CF₃ torsion in trifluoromethyl isocyanate: the A–E splitting

The CF₃ group of trifluoromethyl isocyanate (SMILES O=C=NC(F)(F)F) turns about its C–N bond. In cm⁻¹, on 2π-periodic functions,

H = −1.54 d²/dφ² + V, V = 88(1 − cos 3φ)/2 − 4(1 − cos 6φ)/2.

V was fitted to MP2/def2-TZVP energies along a relaxed scan, and F = 1.54 comes from the reduced moment of inertia; the rounded numbers define H.

H mixes the waves exp(imφ) only within a class of m modulo 3. Let E_A and E_E be the lowest levels for m ≡ 0 and m ≡ 1, and bound δ = E_E − E_A. All claims are about this model, not about experiment.

Bounds, including derived ones, are rounded outwards (lower ones down, upper ones up). Widths, ratios and the difference of two Ritz values come from the printed numbers.

With c = cos 3φ, V = 40 − 44c + 4c² ≥ 0. The positive function exp(bc) has local energy Hψ/ψ = V + 13.86(bc − b²(1 − c²)). At b = 1.03 that is 25.29593 − 29.7242c + 18.70407c², least at c = 0.795, so by Barta's inequality both levels are at least 13.48.

In plane waves the diagonal is 1.54m² + 42, and m is coupled to m ± 3 by −22 and to m ± 6 by 1. For E_E keep the 3 waves m = −2, 1, 4, whose diagonal entries are 48.16, 43.54, 66.64. The lowest eigenvector of this block is about (0.549, 0.765, 0.336), and gives E_E ≤ 18.11.

Since V ≥ 0 and E_E ≤ 18.2, on the omitted waves H − E_E is at least the diagonal matrix 1.54m² − 18.2, which is 20.3 at m = −5, 57.26 at m = 7, 80.36 at m = −8 and 135.8 at m = 10, and larger beyond. Eliminating them (a Schur complement) therefore takes at most Σₘ H_am H_mb/(1.54m² − 18.2) from the block, as a matrix in a and b. The corners lose 22²/20.3 + 1²/80.36 = 23.855 at m = −2 and 22²/57.26 + 1²/135.8 = 8.4600 at m = 4; the off-diagonal entries beside them lose −1.08 and −0.384, and the diagonal loses 0.0667 at m = 1. With 8.14 subtracted from its diagonal, the lowered block has the positive pivots 16.17, 8.270, 0.039. So E_E ≥ 8.14.

Keeping more waves of least |m| in each class gives:

waves | E_A | E_E | δ | width/final δ | time
1 | ≤ 42.0 | ≤ 43.6 | no bound | – | 1 ms
3 | [12.70, 17.45] | [8.14, 18.11] | [−10, 6] | 1400 | 9 ms
5 | [15.327, 15.408] | [15.29, 15.48] | [−0.12, 0.16] | 24 | 20 ms
7 | [15.35040, 15.35077] | [15.3617, 15.3631] | [0.0109, 0.0127] | 0.16 | 30 ms
9 | [15.35046480, 15.35046487] | [15.3619789, 15.3619802] | [0.0115140, 0.0115154] | 0.00012 | 50 ms
11 | [15.35046480, 15.35046482] | [15.36197911, 15.36197912] | [0.01151429, 0.01151432] | 2.6×10⁻⁶ | 70 ms

With 1 wave the omitted floor, 13.86 at |m| = 3, is not above the rounded upper bound 42, so E_A has no Schur bound. Barta's bound misses E_A by 1.9, or 170 times δ, and the Schur bound overtakes it with 5 waves. The two levels' brackets separate with 7 waves. The difference of two Ritz values is no bound: with 5 waves it is 0.072. For trifluoromethyl isocyanate the splitting is 345.18 to 345.20 MHz, 0.00748 of the free rotor's value 1.54 cm⁻¹.

Changing one thing at a time:

change | waves | E_A | δ | lower end/0.01151429
cos 6φ term dropped | 11 | [16.537, 16.538] | [0.0100985, 0.0100987] | 0.877
coefficient 88 lowered to 75 | 9 | [13.930, 13.931] | [0.02193, 0.02194] | 1.90
coefficient 88 raised to 100 | 11 | [16.562, 16.563] | [0.006557, 0.006558] | 0.569

Without the term in cos 6φ H is Mathieu's operator with q = 88/13.86 ≈ 6.34921. The deep-well formula 83.16·√(2/π)·q^(3/4)·exp(−4√q) gives 0.01113, which is 1.10 times the certified 0.0100985.

Gaps and ratios use the printed bounds unless stated. Intermediate decimals and uncertified values are each rounded from full precision. The final splitting is the row with 11 waves.